A lower bound worked in full for HSiC⁻, (4e, 4o)

The model geometry is linear, with these bond lengths in Å: Si–C 1.69; Si–H 1.52. H is the Coulomb Hamiltonian of 4 electrons in the 4 natural orbitals of a ¹A₁ CASSCF/cc-pVDZ solution, with 9 inner orbitals (7 a₁, 1 b₁, 1 b₂) kept full.

Orbitals (C2v labels; main atomic weights):
1 (b₁), 2 (b₂): π(Si–C); Si 3p 57%, C 2p 42%
3 (b₁), 4 (b₂): π*(Si–C); C 2p 56%, Si 3p 42%

With E_pq = Σ_σ a†_pσ a_qσ, and leaving out the constant energy of the nuclei and inner orbitals, H = Σ h_pq E_pq + ½ Σ (pq|rs)(E_pq E_rs − δ_qr E_ps). The integrals below, rounded to whole millihartrees (mEh), define this finite model, whose lower bounds say nothing about the continuum. Those not related to them by permutation symmetry are zero.
h₁₁ = −1037, h₂₂ = −1037, h₃₃ = −867, h₄₄ = −867, h₁₃ = −125, h₂₄ = 125
(11|11) = 349, (22|22) = 349, (33|33) = 381, (44|44) = 381, (11|22) = 320, (11|33) = 352, (11|44) = 325, (22|33) = 325, (22|44) = 352, (33|44) = 350
(12|12) = 15, (13|13) = 107, (14|14) = 10, (23|23) = 10, (24|24) = 107, (34|34) = 16
(11|13) = 45, (11|24) = −43, (12|14) = −1, (12|23) = 1, (12|34) = −13, (13|22) = 43, (13|24) = −86, (13|33) = 69, (13|44) = 62, (14|23) = −10, (14|34) = 3, (22|24) = −45, (23|34) = −3, (24|33) = −62, (24|44) = −69

Enclose its lowest singlet energy E by a trial state and a certificate short enough to check.

Energy bounds are rounded outwards (lower ones down, upper ones up), and floors on eigenvalues and the certificate's constant are rounded down. Gaps come from the printed energies.

The determinant Φ with occupations |2200⟩ has E₀ = 2h₁₁ + 2h₂₂ + (11|11) + (22|22) + 4(11|22) − 2(12|12) = −2200. These orthogonal functions have its spin:
E₃₁E₄₂Φ, with squared norm 4 and coupling to Φ 4(13|24) − 2(14|23) = −324
E₃₁²Φ/2, with coupling to Φ (13|13) = 107, lies −2h₁₁ + 2h₃₃ − (11|11) + (33|33) − 4(11|22) + 4(22|33) + 2(12|12) − 2(23|23) = 402 above it
E₄₂²Φ/2, with coupling to Φ (24|24) = 107
E₃₁²E₄₂²Φ/4, with coupling to Φ 0
On Φ and these, H − E₀ has the lower triangle [0; −324, 2418; 107, −318, 402; 107, −318, 0, 402; 0, −324, 107, 107, 862]. The coefficients 1, 0.09, −0.19, −0.19, 0.07 give E ≤ −2200 − 74.8296/1.1095 ≤ −2267.44. Full CI, which is numerically exact, gives E ≤ −2270.376, so the correlation energy E₀ − E is 70.376 mEh.

On 4 electrons, H is a sum over pairs of K = (h + h′)/3 + v, where h and h′ act on the pair's two electrons and v is their repulsion. A singlet has on average 3 singlet and 3 triplet pairs. Each costs at least K's lowest eigenvalue for its spin (the D condition). The normalized pair 11 has 2×(−1037)/3 + 349 = −342.3, and 12 has (−1037 − 1037)/3 + 320 ± 15. Here are K's blocks, as rounded lower triangles, each with a floor on its eigenvalues that was proved by exact elimination.
Singlet 11, 13, 22, 24, 33, 44: [−342.3; 4.7, −175.7; 15.0, 1.4, −342.3; −1.4, −23.0, −4.7, −175.7; 107.0, 38.7, 10.0, −4.2, −197.0; 10.0, 4.2, 107.0, −38.7, 16.0, −197.0] ≥ −406.9
Singlet 12, 14, 23, 34: [−356.3; −2.3, −299.7; 2.3, −99.0, −299.7; −96.0, 23.3, −23.3, −212.0] ≥ −405.0
Triplet 12, 14, 23, 34: [−386.3; −0.3, −319.7; −0.3, 73.0, −319.7; −76.0, 17.3, 17.3, −244.0] ≥ −419.8
Triplet 13, 24: [−389.7; −3.0, −389.7] ≥ −392.7
So E ≥ −3×406.9 − 3×419.8 = −2480.1, a gap of 298% of the correlation energy.

Holes give the Q condition. The full shell has the Fock elements F₁₁ = −1037 + 349 + 2×320 − 15 + 2×352 − 107 + 2×325 − 10 = 1174, F₂₂ = −1037 + 349 + 2×320 − 15 + 2×325 − 10 + 2×352 − 107 = 1174, F₃₃ = −867 + 381 + 2×352 − 107 + 2×325 − 10 + 2×350 − 16 = 1435, F₄₄ = −867 + 381 + 2×325 − 10 + 2×352 − 107 + 2×350 − 16 = 1435, F₁₃ = 195 and F₂₄ = −195, and the energy tr(h + F) = 1410. Its 4 holes have −F for h and the same repulsion, and form 3 singlet and 3 triplet pairs.
Singlet 11, 13, 22, 24, 33, 44: [−433.7; −28.3, −410.7; 15.0, 1.4, −433.7; −1.4, −23.0, 28.3, −410.7; 107.0, 5.7, 10.0, −4.2, −575.7; 10.0, 4.2, 107.0, −5.7, 16.0, −575.7] ≥ −641.8
Singlet 12, 14, 23, 34: [−447.7; 21.0, −534.7; −21.0, −99.0, −534.7; −96.0, 0, 0, −590.7] ≥ −639.8
Triplet 12, 14, 23, 34: [−477.7; 23.0, −554.7; 23.0, 73.0, −554.7; −76.0, −6.0, −6.0, −622.7] ≥ −655.4
Triplet 13, 24: [−624.7; −3.0, −624.7] ≥ −627.7
So E ≥ 1410 − 3×641.8 − 3×655.4 = −2481.6, a gap of 300%.

Subtracting squares first does better. Let γ_pq = ⟨E_pq⟩ and Γ_pq,rs = Σ_στ ⟨a†_pσ a†_qτ a_sτ a_rσ⟩ = Γ_qp,sr = Γ_rs,pq in a real state, so that ⟨H⟩ = Σ h_pq γ_pq + ½ Σ (pr|qs) Γ_pq,rs. ‖B‖² is ⟨B†B⟩ summed over any spin components, and P†_pq = a†_p↑a†_q↓ + a†_q↑a†_p↓ (one term if p = q).
s₁ = ‖E₂₄ − 0.66E₁₃ + 0.35E₄₂ − 0.33E₃₁‖² = 0.1089γ₁₁ + 0.1225γ₂₂ + 0.4356γ₃₃ + γ₄₄ + 0.5445Γ₁₃,₃₁ + 1.1225Γ₂₄,₄₂ + 0.4356Γ₁₁,₃₃ − 1.122Γ₁₂,₃₄ − 1.551Γ₁₄,₃₂ + 0.7Γ₂₂,₄₄
s₂ = ‖P†₂₂ + 0.5P†₁₁ + 0.28P†₄₄ + 0.14P†₃₃‖² = 1.348 − 0.25γ₁₁ − γ₂₂ − 0.0196γ₃₃ − 0.0784γ₄₄ + 0.125Γ₁₁,₁₁ + 0.5Γ₂₂,₂₂ + 0.0098Γ₃₃,₃₃ + 0.0392Γ₄₄,₄₄ + 0.5Γ₁₁,₂₂ + 0.07Γ₁₁,₃₃ + 0.14Γ₁₁,₄₄ + 0.14Γ₂₂,₃₃ + 0.28Γ₂₂,₄₄ + 0.0392Γ₃₃,₄₄
s₃ = ‖E₁₃ + 0.26E₄₄ + 0.24E₃₁ − 0.16E₄₂‖² = 0.0576γ₁₁ + 0.0256γ₂₂ + γ₃₃ + 0.0676γ₄₄ − 0.0832γ₂₄ + 1.0576Γ₁₃,₃₁ + 0.0256Γ₂₄,₄₂ + 0.0676Γ₄₄,₄₄ + 0.48Γ₁₁,₃₃ − 0.32Γ₁₂,₃₄ − 0.0768Γ₁₄,₃₂ + 0.6448Γ₁₄,₃₄ − 0.0832Γ₂₄,₄₄
s₄ = ‖P†₁₂ − 0.25P†₃₄‖² = 2.125 − γ₁₁ − γ₂₂ − 0.0625γ₃₃ − 0.0625γ₄₄ + Γ₁₂,₁₂ + Γ₁₂,₂₁ + 0.0625Γ₃₄,₃₄ + 0.0625Γ₃₄,₄₃ − 0.5Γ₁₂,₃₄ − 0.5Γ₁₂,₄₃
s₅ = ‖P†₁₁ − 0.51P†₂₂ + 0.24P†₃₃ − 0.09P†₄₄‖² = 1.3258 − γ₁₁ − 0.2601γ₂₂ − 0.0576γ₃₃ − 0.0081γ₄₄ + 0.5Γ₁₁,₁₁ + 0.13005Γ₂₂,₂₂ + 0.0288Γ₃₃,₃₃ + 0.00405Γ₄₄,₄₄ − 0.51Γ₁₁,₂₂ + 0.24Γ₁₁,₃₃ − 0.09Γ₁₁,₄₄ − 0.1224Γ₂₂,₃₃ + 0.0459Γ₂₂,₄₄ − 0.0216Γ₃₃,₄₄
s₆ = ‖E₁₄ − 0.69E₂₃ − 0.36E₃₄‖² = 0.4761γ₃₃ + 1.1296γ₄₄ + Γ₁₄,₄₁ + 0.4761Γ₂₃,₃₂ + 0.1296Γ₃₄,₄₃ − 1.38Γ₁₃,₄₂ − 0.72Γ₁₄,₄₃ + 0.4968Γ₂₄,₃₃
s₇ = ‖P†₂₃ − 0.14P†₃₄ − 0.04P†₁₂‖² = 2.0424 − 0.0016γ₁₁ − 1.0016γ₂₂ − 1.0196γ₃₃ − 0.0196γ₄₄ + 0.08γ₁₃ + 0.28γ₂₄ + 0.0016Γ₁₂,₁₂ + 0.0016Γ₁₂,₂₁ + Γ₂₃,₂₃ + Γ₂₃,₃₂ + 0.0196Γ₃₄,₃₄ + 0.0196Γ₃₄,₄₃ − 0.08Γ₁₂,₂₃ − 0.08Γ₁₂,₃₂ + 0.0112Γ₁₂,₃₄ + 0.0112Γ₁₂,₄₃ − 0.28Γ₂₃,₃₄ − 0.28Γ₂₃,₄₃
s₈ = ‖E₂₃ + 0.57E₁₄ − 0.32E₃₄‖² = γ₃₃ + 0.4273γ₄₄ + 0.3249Γ₁₄,₄₁ + Γ₂₃,₃₂ + 0.1024Γ₃₄,₄₃ + 1.14Γ₁₃,₄₂ − 0.3648Γ₁₄,₄₃ − 0.64Γ₂₄,₃₃

In ⟨H⟩ − 117s₁ − 60s₂ − 65s₃ − 22s₄ − 32s₅ − 23.3s₆ − 7.2s₇ − 4.7s₈, these coefficients change:
constant: −1.348×60 − 2.125×22 − 1.3258×32 − 2.0424×7.2 ≥ −184.77
γ₁₁: −1037 − 0.1089×117 + 0.25×60 − 0.0576×65 + 22 + 32 + 0.0016×7.2 ≈ −984.47
γ₂₂: −1037 − 0.1225×117 + 60 − 0.0256×65 + 22 + 0.2601×32 + 1.0016×7.2 ≈ −955.46
γ₃₃: −867 − 0.4356×117 + 0.0196×60 − 65 + 0.0625×22 + 0.0576×32 − 0.4761×23.3 + 1.0196×7.2 − 4.7 ≈ −987.02
γ₄₄: −867 − 117 + 0.0784×60 − 0.0676×65 + 0.0625×22 + 0.0081×32 − 1.1296×23.3 + 0.0196×7.2 − 0.4273×4.7 ≈ −1010.24
γ₁₃: −250 − 0.08×7.2 ≈ −250.58
γ₂₄: 250 + 0.0832×65 − 0.28×7.2 ≈ 253.39
Γ₁₁,₁₁: 174.5 − 0.125×60 − 0.5×32 = 151
Γ₁₂,₁₂: 320 − 22 − 0.0016×7.2 ≈ 297.99
Γ₁₂,₂₁: 15 − 22 − 0.0016×7.2 ≈ −7.01
Γ₁₃,₃₁: 107 − 0.5445×117 − 1.0576×65 ≈ −25.45
Γ₁₄,₄₁: 10 − 23.3 − 0.3249×4.7 ≈ −14.83
Γ₂₂,₂₂: 174.5 − 0.5×60 − 0.13005×32 ≈ 140.34
Γ₂₃,₂₃: 325 − 7.2 = 317.8
Γ₂₃,₃₂: 10 − 0.4761×23.3 − 7.2 − 4.7 ≈ −12.99
Γ₂₄,₄₂: 107 − 1.1225×117 − 0.0256×65 ≈ −26
Γ₃₃,₃₃: 190.5 − 0.0098×60 − 0.0288×32 ≈ 188.99
Γ₃₄,₃₄: 350 − 0.0625×22 − 0.0196×7.2 ≈ 348.48
Γ₃₄,₄₃: 16 − 0.0625×22 − 0.1296×23.3 − 0.0196×7.2 − 0.1024×4.7 ≈ 10.98
Γ₄₄,₄₄: 190.5 − 0.0392×60 − 0.0676×65 − 0.00405×32 ≈ 183.62
Γ₁₁,₂₂: 15 − 0.5×60 + 0.51×32 = 1.32
Γ₁₁,₃₃: 107 − 0.4356×117 − 0.07×60 − 0.48×65 − 0.24×32 ≈ 12.95
Γ₁₁,₄₄: 10 − 0.14×60 + 0.09×32 = 4.48
Γ₁₂,₂₃: 2 + 0.08×7.2 ≈ 2.58
Γ₁₂,₃₂: 86 + 0.08×7.2 ≈ 86.58
Γ₁₂,₃₄: −172 + 1.122×117 + 0.32×65 + 0.5×22 − 0.0112×7.2 ≈ −9.01
Γ₁₂,₄₃: −20 + 0.5×22 − 0.0112×7.2 ≈ −9.08
Γ₁₃,₄₂: −20 + 1.38×23.3 − 1.14×4.7 ≈ 6.8
Γ₁₄,₃₂: −172 + 1.551×117 + 0.0768×65 ≈ 14.46
Γ₁₄,₃₄: 124 − 0.6448×65 ≈ 82.09
Γ₁₄,₄₃: 6 + 0.72×23.3 + 0.3648×4.7 ≈ 24.49
Γ₂₂,₃₃: 10 − 0.14×60 + 0.1224×32 ≈ 5.52
Γ₂₂,₄₄: 107 − 0.7×117 − 0.28×60 − 0.0459×32 ≈ 6.83
Γ₂₃,₃₄: −6 + 0.28×7.2 ≈ −3.98
Γ₂₃,₄₃: −124 + 0.28×7.2 ≈ −121.98
Γ₂₄,₃₃: −6 − 0.4968×23.3 + 0.64×4.7 ≈ −14.57
Γ₂₄,₄₄: −138 + 0.0832×65 ≈ −132.59
Γ₃₃,₄₄: 16 − 0.0392×60 + 0.0216×32 ≈ 14.34
Sharing each, unrounded, among its equal moments gives new integrals, and a new K.
Singlet 11, 13, 22, 24, 33, 44: [−354.32; 4.58, −330.62; 1.32, 1.41, −356.30; −1.41, −9.60, −3.91, −329.23; 12.95, 38.52, 5.52, −10.30, −280.03; 4.48, 4.24, 6.83, −34.03, 14.34, −306.25] ≥ −357.58
Singlet 12, 14, 23, 34: [−355.67; −1.77, −354.73; 2.81, −5.77, −342.69; −9.04, 11.53, −20.75, −306.29] ≥ −357.59
Triplet 12, 14, 23, 34: [−341.65; 0.23, −325.08; −0.24, −20.23, −316.70; 0.04, −12.96, 16.77, −328.25] ≥ −341.69
Triplet 13, 24: [−279.72; −16.40, −277.24] ≥ −294.93
So E ≥ −184.77 − 3×357.59 − 3×341.69 = −2282.61, a gap of 17%, and with the short trial state −2282.61 ≤ E ≤ −2267.44.

What each square buys, with the weights optimized afresh each time:
square | E ≥ with those up to it | E ≥ with all but it
s₁ | −2326.0 | −2462.7
s₂ | −2314.8 | −2317.5
s₃ | −2300.4 | −2303.2
s₄ | −2294.7 | −2299.4
s₅ | −2288.9 | −2293.9
s₆ | −2285.4 | −2288.4
s₇ | −2282.2 | −2285.3
s₈ | −2281.7 | −2282.2

A semidefinite program over all squares of aa, a†a† and a†a (DQG) certifies −2273.89 (a gap of 5.0%, in 0.02 s). Adding T1 and T2′, the sums of two squares of cubic operators whose three-electron terms cancel, gives −2271.558 (a gap of 1.7%, in 0.04 s).